Necessary and sufficient conditions for the tail 1/r³ with interior 2/r − 1 to bind

In the continuum in three dimensions, H = −∇² − g v(r) (ħ = 1, mass ½), with v(r) = 2/r − 1 for r < 1 and v(r) = 1/r³ beyond. For angular momenta ℓ = 0, 1, 3, 4, 5, 7 and 10, bound the coupling at which the first bound state appears.

Bounds and their coefficients are rounded outwards (lower bounds down, sufficient couplings up). The table of lower bounds and the errors come from the printed numbers.

With t = ln r and λ = ℓ + ½, a sector binds exactly when some w(t), which stands for √r times the radial function, has ∫(w′² + λ²w²) dt < g∫q w² dt, where q = r²v. Hölder's inequality and the sharp Sobolev inequality on the line then require g^p I(p) ≥ C(2λ)^(2p−1), with I(p) = ∫q^p dt and C = p^p Γ(p)²/((p − 1)^(p−1) Γ(2p)) (Glaser–Martin–Grosse–Thirring). p = 1 is Bargmann's condition.

I(1) = ∫₀¹ [2 − r] dr + ∫₁^∞ dr/r² = 2 − 1/2 + 1 = 5/2 = 2.5, so g ≥ 4λ/5
I(5/4) ≈ 2.07402, so g ≥ 1.4385λ^(6/5)
I(3/2) ≈ 1.78540, so g ≥ 1.7352λ^(4/3)
I(2) = ∫₀¹ [4r − 4r² + r³] dr + ∫₁^∞ dr/r³ = 2 − 4/3 + 1/4 + 1/2 = 17/12 ≈ 1.41667, so g ≥ 1.9402λ^(3/2)
I(3) = ∫₀¹ [8r² − 12r³ + 6r⁴ − r⁵] dr + ∫₁^∞ dr/r⁴ = 8/3 − 3 + 6/5 − 1/6 + 1/3 = 31/30 ≈ 1.03333, so g ≥ 1.9099λ^(5/3)
I(4) = ∫₀¹ [16r³ − 32r⁴ + 24r⁵ − 8r⁶ + r⁷] dr + ∫₁^∞ dr/r⁵ = 4 − 32/5 + 4 − 8/7 + 1/8 + 1/4 = 233/280 ≈ 0.832143, so g ≥ 1.7965λ^(7/4)
I(6) = ∫₀¹ [64r⁵ − 192r⁶ + 240r⁷ − 160r⁸ + 60r⁹ − 12r¹⁰ + r¹¹] dr + ∫₁^∞ dr/r⁷ = 32/3 − 192/7 + 30 − 160/9 + 6 − 12/11 + 1/12 + 1/6 = 1717/2772 ≈ 0.619408, so g ≥ 1.6159λ^(11/6)
p → ∞ is Hardy's bound. q peaks at r = 1, and q ≤ 1 gives g ≥ λ².

The resulting lower bounds on g are:
ℓ | p = 1 | 5/4 | 3/2 | 2 | 3 | 4 | 6 | ∞
0 | 0.400 | 0.626 | 0.688 | 0.685 | 0.601 | 0.534 | 0.453 | 0.250
1 | 1.20 | 2.34 | 2.97 | 3.56 | 3.754 | 3.65 | 3.39 | 2.25
3 | 2.80 | 6.46 | 9.22 | 12.7 | 15.40 | 16.08 | 16.06 | 12.2
4 | 3.60 | 8.74 | 12.8 | 18.5 | 23.4 | 24.97 | 25.466 | 20.2
5 | 4.40 | 11.1 | 16.8 | 25.0 | 32.7 | 35.4 | 36.79 | 30.2
7 | 6.00 | 16.1 | 25.4 | 39.8 | 54.8 | 61.0 | 64.96 | 56.2
10 | 8.40 | 24.1 | 39.8 | 66.0 | 96.1 | 110 | 120.3 | 110

As v never rises, the s wave also needs √g ∫√v dr ≥ π/2 (Calogero–Cohn), and ∫√v dr ≈ 4.57080 gives g ≥ 0.118.

Any trial w gives a sufficient coupling, the left side's integral over the right's. Calogero's has a kink at r = R, and the Sobolev optimizers are smooth.
ℓ = 0: √min(r/R, R/r) with R = 0.81 gives 1/1.1838, or 0.845. √sech(ln(r/0.78)) gives (3π/8)/1.67116, or 0.7050.
ℓ = 1: min(r/R, R/r)^(3/2) with R = 0.86 gives 3/0.56149, or 5.35. sech²(3 ln(r/0.8)/4) gives (24/5)/1.27028, or 3.7787.
ℓ = 3: min(r/R, R/r)^(7/2) with R = 0.89 gives 7/0.26905, or 26.1. sech³(7 ln(r/0.83)/6) gives (64/5)/0.785752, or 16.291.
ℓ = 4: min(r/R, R/r)^(9/2) with R = 0.91 gives 9/0.21286, or 42.3. sech⁵(9 ln(r/0.83)/10) gives (1536/77)/0.779518, or 25.591.
ℓ = 5: min(r/R, R/r)^(11/2) with R = 0.91 gives 11/0.17599, or 62.6. sech⁵(11 ln(r/0.84)/10) gives (512/21)/0.659524, or 36.968.
ℓ = 7: min(r/R, R/r)^(15/2) with R = 0.93 gives 15/0.13054, or 115.0. sech⁸(15 ln(r/0.85)/16) gives (98304/2431)/0.613969, or 65.863.
ℓ = 10: min(r/R, R/r)^(21/2) with R = 0.93 gives 21/0.094003, or 224. sech⁸(21 ln(r/0.87)/16) gives (688128/12155)/0.455097, or 124.40.

A validated node count gives the true thresholds, and relative errors are measured from the middle of its interval. The table has them for the better upper bound and for the best finite p above. Its last columns share out the latter's loss, unless that is negligible, between the two inequalities, in the true state (uncertified).
ℓ | between | upper bound's error | p | its error | Hölder's share | Sobolev's
0 | 0.70080 and 0.70081 | 0.60% | 3/2 | 1.8% | 76% | 24%
1 | 3.77256 and 3.77257 | 0.16% | 3 | 0.49% | 78% | 22%
3 | 16.2345 and 16.2346 | 0.35% | 4 | 0.95% | 72% | 28%
4 | 25.5593 and 25.5594 | 0.12% | 6 | 0.37% | 77% | 23%
5 | 36.9278 and 36.9279 | 0.11% | 6 | 0.37% | 77% | 23%
7 | 65.7673 and 65.7674 | 0.15% | 6 | 1.2% | 66% | 34%
10 | 124.218 and 124.219 | 0.15% | 6 | 3.2% | 63% | 37%